Magnetization steps of spins 1/2 on a ring of 9 with one edge capped

All 10 sites have spin s = 1/2. H = Σ J Sᵢ·Sⱼ over 11 bonds:
J = 1 on 1–2, 1–9, 1–10, 2–3, 2–10, 3–4, 4–5, 5–6, 6–7, 7–8, 8–9
Bound the lowest energy E(S) of each total spin. With M the total Sᶻ, which M are provably the ground state's in H − hM?

Bounds on E(S) are rounded outwards (lower ones down, upper ones up), and the largest ε is rounded up. Gaps, steps and percentages come from the printed numbers.

The polarized state has E(5) = 11×0.25 = 2.75. A magnon Σ uᵢS⁻ᵢ lowers this by ε if εuᵢ = Σⱼ J sⱼ(uᵢ − uⱼ). Here Σⱼ J sⱼ is 1.5 on {1,2} and 1 on {3…10}, which leads to ε(ε − 2)(ε² − (3/2)ε + 1/4)(ε² − (5/2)ε + 5/4)(ε⁴ − 5ε³ + (33/4)ε² − 5ε + 13/16) = 0. The largest ε is the top root of ε⁴ − 5ε³ + (33/4)ε² − 5ε + 13/16, just under 2.2478. Magnons are bosons whose hard cores and SᶻSᶻ repulsion (J > 0) only raise the energy, so E(5 − k) ≥ 2.75 − 2.2478k, and ε is the saturation field.

For S = 2, split H − 2M into solvable pieces, whose minima add up to a lower bound. S(A) sums the spins on the sites A, and a ⊗ b → c gives the sizes of two spins and of their sum. M′ is a piece's own M:
  S₁·S₉ − M′ is least at 1/2 ⊗ 1/2 → 0: −0.75 − 1×0 = −0.75; likewise S₂·S₃
  S₃·S₄ − M′ is least at 1/2 ⊗ 1/2 → 0: −0.75 − 1×0 = −0.75; likewise S₈·S₉
  S₄·S₅ − M′ is least at 1/2 ⊗ 1/2 → 0: −0.75 − 1×0 = −0.75; likewise S₇·S₈
  S₅·S₆ − M′ is least at 1/2 ⊗ 1/2 → 0: −0.75 − 1×0 = −0.75; likewise S₆·S₇
  0.5 S(1,2,10)² − M′ is least at spin 1/2: 0.5×0.75 − 1×(1/2) = −0.125
The pieces' fields total 2×1 = 2 on 1…9; 1 on 10. The field missing on single spins costs at most 1×(1/2) = 0.5. Subtract the squares' s(s+1) terms, 1.125. The sum is −2×0.75 − 2×0.75 − 2×0.75 − 2×0.75 − 0.125 − 0.5 − 1.125 = −7.75, so at M = S, E(S) ≥ −7.75 + 2S.

A moment bound minimizes ⟨H⟩ requiring only ⟨O†O⟩ ≥ 0 for spin polynomials O of a given degree (at degree 3, scalars and vectors on connected sites), and that S² acts as S(S+1) in the moments used. From degree 2 it also uses two facts about a sector's lowest state: ⟨[H, Sᵢ·Sⱼ×Sₖ]⟩ = 0, and ⟨[O, [H, O]]⟩ ≥ 0 for O = Σ c Sᵢ·Sⱼ. At S = 2 the sizes are 25 (<0.1 s), 351 (0.3 s) and 607 (0.5 s) moments. Certified bounds on E(S), with the pieces retuned for each S:
S | multiplets | magnons ≥ | pieces ≥ | degree 1 ≥ | degree 2 ≥ | degree 3 ≥ | trial ≤
4 | 9 | 0.502 | 0.250 | −3.107 | 0.502 | 0.502 | 0.503
3 | 35 | −1.746 | −1.750 | −4.692 | −1.462 | −1.401 | −1.361
2 | 75 | −3.994 | −3.750 | −5.858 | −3.083 | −2.995 | −2.889
1 | 90 | −6.242 | −4.750 | −6.619 | −4.059 | −4.006 | −3.989
0 | 42 | −8.489 | −4.750 | −6.853 | −4.367 | −4.364 | −4.363

Relative to the spectrum's width, about 2.75 + 4.363 = 7.113, the worst gaps to the trial energies are 58% for magnons (at S = 0), 12% for pieces (at S = 2), 51% for degree 1 (at S = 4), 2.7% for degree 2 (at S = 2) and 1.5% for degree 3 (at S = 2).

M = S is lowest wherever its trial energy − hS is below the lower bound − hS′ of every other spin S′. That proves these steps below saturation:
  M = 0 between h = 0 and −4.006 + 4.363 = 0.357
  M = 1 between h = −3.989 + 4.364 = 0.375 and −2.995 + 3.989 = 0.994
  M = 2 between h = −2.889 + 4.006 = 1.117 and −1.401 + 2.889 = 1.488
  M = 3 between h = −1.361 + 2.995 = 1.634 and 0.502 + 1.361 = 1.863
  M = 4 between h = 0.503 + 1.401 = 1.904 and 2.75 − 0.503 = 2.247
The widest of these, at 1/5 of the full M, spans 28% of the saturation field.